A Delsarte–Yudin test of the axes through a cyclic code of length 26 and dimension 6 over GF(3) as a ground state of 1/(r² + 1) on ℝP⁵¹

N = 729 undirected axes in ℝ⁵² act as classical particles. Two at an angle θ have the distance r = sin θ. The energy E sums 1/(r² + 1) over all 265356 pairs, and E₀ is its minimum. The candidate is the axes through the sequences of length 26 over GF(3) that obey the linear recurrence with characteristic polynomial z⁶ + 2z⁵ + z⁴ + z³ + 2, with each symbol replaced by a vertex of an equilateral triangle centred at 0 and the whole vector normalized.

Bounds are rounded outwards (lower ones down, upper ones up). Unlike other decimals, differences from a bound (also as percentages) use its printed value.

Words that differ in w places have the inner product 1 − (3/52)w. The code is linear, and listing it gives each word's partners as 312 at w = 15, 260 at w = 18, 156 at w = 21. For axes these inner products are squared.

With t = cos²θ, a pair has f(t) = 1/(2 − t). The zonal polynomials of ℝP⁵¹ are P₁ = (52t − 1)/51, P₂ = (1008t² − 108t + 1)/901, P₃ = (12992t³ − 3248t² + 168t − 1)/9911, P₄ = (920576t⁴ − 402752t³ + 48720t² − 1624t + 7)/564927, P₅ = (23744512t⁵ − 15713280t⁴ + 3333120t³ − 260400t² + 6300t − 21)/11110231, … Decimals are calculated from unrounded values, and then rounded.
t | partners n | f | P₁ | P₂ | P₃ | P₄ | P₅
1/676 | 260 | 676/1351 | −4/221 | 0.00093501 | −7.6536×10⁻⁵ | 8.3249×10⁻⁶ | −1.1017×10⁻⁶
49/2704 | 312 | 2704/5359 | −1/884 | −0.00069489 | 0.00010646 | −1.5449×10⁻⁵ | 2.3258×10⁻⁶
121/2704 | 156 | 2704/5287 | 23/884 | −0.0020138 | 0.00011886 | −9.0428×10⁻⁷ | −1.8538×10⁻⁶
So E/N = ½ Σ n f = 183.65387. The candidate's structure factors S_k = 1 + Σ n P_k are S₁ = 0, S₂ = 25515/35828, S₃ = 1.0319, S₄ = 0.99720, S₅ = 1.0002, so it's a 1-design. Any configuration's S_k are sums of squares, and for h = Σ c_k P_k,
2E/N = 729c₀ − h(1) + Σ n (f − h) + Σ_(k≥1) c_k S_k.
A bound needs h ≤ f and c₁, c₂, … ≥ 0.

Interpolating f at its own 1/676, 1/676, 49/2704, 49/2704, 121/2704, 121/2704 gives Newton coefficients 676/1351, 0.25037023, 0.12632975, 0.063742421, 0.032600625, 0.016673367, and h = 0.50494759 + 0.25924923 P₁ + 0.12746932 P₂ + 0.059989451 P₃ + 0.025918065 P₄ + 0.0078015905 P₅. It proves E₀/N ≥ 183.5607, and misses the candidate by (c₂S₂ + c₃S₃ + c₄S₄ + c₅S₅)/2 ≈ 0.0932.

With S₁ = 0 the 728 partners have the mean t = 677/37856, so Jensen's inequality suggests a tangent nearby. At t = 1/50, f = 50/99 and f′ = 2500/9801, so the tangent is h = 64325/127413 + (10625/42471) P₁. The slack f − h = (2500/9801)(t − 1/50)²/(2 − t) is nonnegative on [0, 1). Hence E₀/N ≥ (729c₀ − h(1))/2 = (729 × 64325/127413 − 7400/9801)/2, and
183.6418 ≤ E₀/N ≤ 183.6539.

These bounds differ by 0.0121, which is 8.2% of the 0.147 saved over random positions. Of the slack, 47.4% comes from t = 1/676, 0.6% from t = 49/2704 and 52.0% from t = 121/2704.